Which solvable potential comes closest to a Green–Sellin–Zachor potential?

In the continuum in three dimensions, H = −½∇² + V(r) in atomic units, with V(r) = −(1 + 5/(1 + 0.5(e^(2r) − 1)))/r. With n radial nodes, bound the levels (n = 1, ℓ = 2), (n = 2, ℓ = 1), (n = 0, ℓ = 4) and (n = 0, ℓ = 6) by pointwise comparison with solvable potentials. Errors, in brackets, are relative to the binding energy.

Bounds are rounded outwards (lower ones down, upper ones up). Errors and the gap come from the printed numbers; errors marked "under" are worst cases, rounded up.

Let U be V plus the centrifugal term. If U − W ≥ c everywhere, min–max puts each level above c plus W's level, and U − W ≤ c puts it below. Each c is proved in interval arithmetic, for rounded parameters. Only some of the forms tried are listed. On each side the last is the best, leaving aside any that barely improves on a simpler one. Errors are measured from the middle of the node count's interval.

For n = 1, ℓ = 2, U = −(1 + 5/(1 + 0.5(e^(2r) − 1)))/r + 3/r², and a validated node count gives −0.031445 < E < −0.031444.
- The Kratzer form, W = ½[s(s − 1)/r² − b/r], has the level ½[−b²/(2n + 2s)²]. With s = 2.28 and b = 1.56: W = 1.4592/r² − 0.78/r and U − W ≥ −0.00786, tightest at r ≈ 14. Adding ½[−(1.56/6.56)²] ≈ −0.02828 gives E ≥ −0.0362 (15%).
- The Pöschl–Teller form, W = ½[α²s(s − 1)/sinh²(αr) − α²b(b + 1) sech²(αr)], has the level ½[−α²(b − s − 2n)²] if b > s + 2n. With α = 0.076, s = 1.76 and b = 5.09: W = 0.0038629888/sinh²(0.076r) − 0.0895225128 sech²(0.076r) and U − W ≥ −0.02808, tightest at r ≈ 5.3 and 23. Adding ½[−(0.076·1.33)²] ≈ −0.00511 gives E ≥ −0.0332 (5.6%).
- The oscillator form, W = ½[s(s − 1)/r² + b²r²], has the level ½[b(4n + 2s + 1)]. With s = 3 and b = 0.00608: W = 3/r² + 0.0000184832r² and U − W ≤ −0.04996, tightest at r ≈ 30. Adding ½[0.00608·11] ≈ 0.03344 gives E ≤ −0.0165 (48%).
- Pöschl–Teller, with α = 0.035, s = 3 and b = 10.7: W = 0.003675/sinh²(0.035r) − 0.076678875 sech²(0.035r) and U − W ≤ 0.00023, tightest at r ≈ 22 and ∞. Adding ½[−(0.035·5.7)²] ≈ −0.01990 gives E ≤ −0.0196 (38%).
- Coulomb, with s = 3 and b = 2: W = 3/r² − 1/r and U − W ≤ 0, tightest at r = ∞. Adding ½[−(2/8)²] ≈ −0.031250 gives E ≤ −0.03125 (0.62%).
- From above, the search found no gain from moving s away from 3 in the Coulomb and oscillator forms.
The gap is 6.2%. This is how far the two best curves lie from U:
r | 4.5 | 10 | 21 | 28 | 36
probability inside r | 2% | 15% | 47% | 84% | 98%
Pöschl–Teller, below | 0.00178 | 0.00527 | 0.00015 | 0.00090 | 0.00404
Coulomb, above | 0.00027 | 2×10⁻⁹ | under 10⁻¹² | under 10⁻¹² | under 10⁻¹²

For n = 2, ℓ = 1, U = −(1 + 5/(1 + 0.5(e^(2r) − 1)))/r + 1/r², and a validated node count gives −0.04713 < E < −0.04712.
- The Eckart form, W = ½[s(s − 1)α²/sinh²(αr) − bα coth(αr)], has the level ½[−b²/(2n + 2s)² − α²(n + s)²] if b > 2α(n + s)². With α = 0.17, s = 1.24 and b = 4.27: W = 0.00430032/sinh²(0.17r) − 0.36295 coth(0.17r) and U − W ≥ 0.29728, tightest at r ≈ 10. Adding ½[−(4.27/6.48)² − 0.5508²] ≈ −0.36880 gives E ≥ −0.0716 (52%).
- Coulomb, with s = 2 and b = 2: W = 1/r² − 1/r and U − W ≤ 0, tightest at r = ∞. Adding ½[−(2/8)²] ≈ −0.03125 gives E ≤ −0.0312 (34%).

For n = 0, ℓ = 4, U = −(1 + 5/(1 + 0.5(e^(2r) − 1)))/r + 10/r², and a validated node count gives −0.0200000067 < E < −0.0200000066.
- Kratzer, with s = 4.66 and b = 1.76: W = 8.5278/r² − 0.88/r and U − W ≥ −0.002446, tightest at r ≈ 24. Adding ½[−(1.76/9.32)²] ≈ −0.017830 gives E ≥ −0.02028 (1.4%).
- Pöschl–Teller, with α = 0.039, s = 3.32 and b = 5.94: W = 0.0058576752/sinh²(0.039r) − 0.0313505478 sech²(0.039r) and U − W ≥ −0.014965, tightest at r ≈ 17 and 33. Adding ½[−(0.039·2.62)²] ≈ −0.005220 gives E ≥ −0.02019 (0.95%).
- Oscillator, with s = 5 and b = 0.00611: W = 10/r² + 0.00001866605r² and U − W ≤ −0.05013, tightest at r ≈ 30. Adding ½[0.00611·11] ≈ 0.03361 gives E ≤ −0.0165 (18%).
- Pöschl–Teller, with α = 0.029, s = 5 and b = 11.5: W = 0.00841/sinh²(0.029r) − 0.060446875 sech²(0.029r) and U − W ≤ 0.00003, tightest at r ≈ 28 and ∞. Adding ½[−(0.029·6.5)²] ≈ −0.01777 gives E ≤ −0.0177 (12%).
- Coulomb, with s = 5 and b = 2: W = 10/r² − 1/r and U − W ≤ 0, tightest at r = ∞. Adding ½[−(2/10)²] ≈ −0.02000000000 gives E ≤ −0.0200000000 (0.000033%).

For n = 0, ℓ = 6, U = −(1 + 5/(1 + 0.5(e^(2r) − 1)))/r + 21/r², and a validated node count gives −0.0102040817 < E < −0.0102040816.
- Kratzer, with s = 6.77 and b = 1.88: W = 19.53145/r² − 0.94/r and U − W ≥ −0.0006129, tightest at r ≈ 49. Adding ½[−(1.88/13.54)²] ≈ −0.0096394 gives E ≥ −0.010253 (0.48%).
- Pöschl–Teller, with α = 0.02, s = 4.7 and b = 8.32: W = 0.003478/sinh²(0.02r) − 0.01550848 sech²(0.02r) and U − W ≥ −0.0076307, tightest at r ≈ 35 and 62. Adding ½[−(0.02·3.62)²] ≈ −0.0026209 gives E ≥ −0.010252 (0.47%).
- Oscillator, with s = 7 and b = 0.00242: W = 21/r² + 0.0000029282r² and U − W ≤ −0.02703, tightest at r ≈ 56. Adding ½[0.00242·15] ≈ 0.01815 gives E ≤ −0.0088 (14%).
- Pöschl–Teller, with α = 0.015, s = 7 and b = 16.2: W = 0.004725/sinh²(0.015r) − 0.031347 sech²(0.015r) and U − W ≤ 0.000168, tightest at r ≈ 53. Adding ½[−(0.015·9.2)²] ≈ −0.009522 gives E ≤ −0.00935 (8.4%).
- Coulomb, with s = 7 and b = 2: W = 21/r² − 1/r and U − W ≤ 0, tightest at r = ∞. Adding ½[−(2/14)²] ≈ −0.010204081633 gives E ≤ −0.01020408163 (under 7×10⁻⁷%).

By these comparisons, the step from (n = 2, ℓ = 1) up to (n = 1, ℓ = 2) is between −0.002 and 0.041, which leaves their order open.